Jaynes–Cummings–Hubbard model on the body-centred cubic lattice at filling 1

Each site of the infinite body-centred cubic lattice holds any number of photons a, and one two-level atom with lowering operator σ, so that n = a†a + σ†σ counts excitations. A site has 8 neighbours.
H = −Σ_⟨ij⟩ K_ij + Σ u_i, with K_ij = a_i†a_j + h.c. and u = −60(a†σ + σ†a).
Bound e, the lowest energy per site at mean density ⟨n⟩ = 1.

Bounds and percentage ranges are rounded outwards (lower ends down, upper ends up). Gaps and other percentages come from the printed numbers.

Anderson's bound writes H as a sum of overlapping cluster Hamiltonians h, each at least its lowest level. A chemical potential handles the density: replacing u by v = u + 40n shifts e by 40. Each h conserves N = Σ n, so small N can be diagonalized (levels at or near the minimum are rounded down, to certified floors). For the tail of large N, h is bounded by a sum of one-site floors, since ±K_ij ≤ n_i + n_j, and a tangent to the lower polariton, −60√n, gives u ≥ −45 − 20n.
A bond has h = −K₁₂ + (1/8)(v₁ + v₂). On |σ, σ⟩, |a, σ⟩, |a, a⟩, |aσ, 0⟩, |a², 0⟩ (symmetrized) it is [10, −(15/2)√2, 0, 0, 0; −(15/2)√2, 10, −(15/2)√2, −1, 0; 0, −(15/2)√2, 10, 0, −2; 0, −1, 0, 10, −(15/2)√2; 0, 0, −2, −(15/2)√2, 10]. For N = 0…3 the lowest levels are 0, −3.017, −5.3159, −4.763. For whole n the floor is 1.5n − 5.625 ≥ 1.5n − 5.625 on each end, so h ≥ 1.5N − 11.25, which is at least −5.25 from N = 4 on. So e ≥ −40 + 4 × (−5.3159) ≥ −61.264.

For the star of bonds around a site, let h be 0.55u + 24.6n at the centre, plus the mean of 0.45u + 25.7n − 4K over its 8 neighbours. For N = 0…12 the lowest levels are 0, −8.493, −8.844, −9.154, −9.421, −9.645, −9.822, −9.95, −10.022, −10.0272, −8.777, −7.439, −6.029, and none is below −4.558 from there to N = 23. For whole n the floor is 9.6n − 24.75 ≥ 1.5n − 24.75 on the centre and 1.5875n − 2.53125 ≥ 1.5n − 2.53125 on each of 8 tips, so h ≥ 1.5N − 45, which is at least −9 from N = 24 on. The stars add up to H with u replaced by u + 50.3n, so e ≥ −50.3 − 10.0272 ≥ −60.328.

Trial states bound e from above. The best Gutzwiller product of one-site states that was found has n = 1. On-site energy −60 and hopping 0 give e ≤ −60.000. Products of clusters of 2 sites, holding 1/8 of the bonds, give −60.020. Those of 4 sites, holding 1/4 of the bonds, give −60.041. A pair gas starts from n = 1 everywhere, each site in its lowest state, with energy −60. Exciting a bond to the normalized first-order correction to its two sites costs Δ = 600/17, with matrix element τ = 1.213. Let ψ be the square root of a distribution that excites disjoint bonds with weight y² each, y = 0.034. As ψ ≥ 0 and no off-diagonal element of H is positive, other hops can be dropped, and a bond that is excited with probability w adds at most w(Δ − 2τ/y). The monomer–dimer recursion gives w ≥ 0.001136. With 4 bonds per site that adds at most −0.163, so e ≤ −60.163.

In the table, a cluster's bonds first have equal weights within a class, each with its share of its ends. Then each u, n and bond gets its own weight. The chemical potential is optimized for every entry. Sectors up to the listed N are certified one by one, on symmetric states, which hold the lowest level by Perron–Frobenius. An asterisk means that the tail's floor is reached, so a higher N could do better. Gaps from the reweighted bounds to −60.163 are relative to T = 0.324, the size of the retained hopping energy in the pair gas.
clusters | sites | N ≤ | states in the largest sector | e ≥ (equal) | e ≥ (reweighted) | gap | seconds
bonds | 2 | 18 | 37 | −61.264 | −61.264 | 340% | 0.07
pairs of adjacent bonds | 3 | 13 | 352 | −60.906 | −60.821 | 203% | 0.7
4-rings | 4, 4 | 10 | 398 | −60.715 | −60.715 | 170% | 0.9
stars | 9 | 21 | 110904 | −61.199* | −60.328* | 51% | 43

For the stars, leaving the weights of n or of u unoptimized gives −60.474 or −60.348. With all weights free, also making equivalent sites agree on every P(n) up to n = 4 gives −60.282. Thus −60.282 ≤ e ≤ −60.163, and the Gutzwiller bound is too high by 50% to 88% of T.

With the hopping scaled by s, using reweighted 4-rings:
s | e ≥ | Gutzwiller e ≤
1/4 | −60.042 | −60.000
1/2 | −60.170 | −60.000
3/4 | −60.391 | −60.000
5/4 | −61.153 | −60.011
3/2 | −61.712 | −60.315
2 | −63.196 | −61.699
As e is concave in s, the true hopping energy at s = 1 is at least (−63.196 + 60.163)/1 = −3.033 and at most (−60.163 + 60.042)/0.75 < −0.161.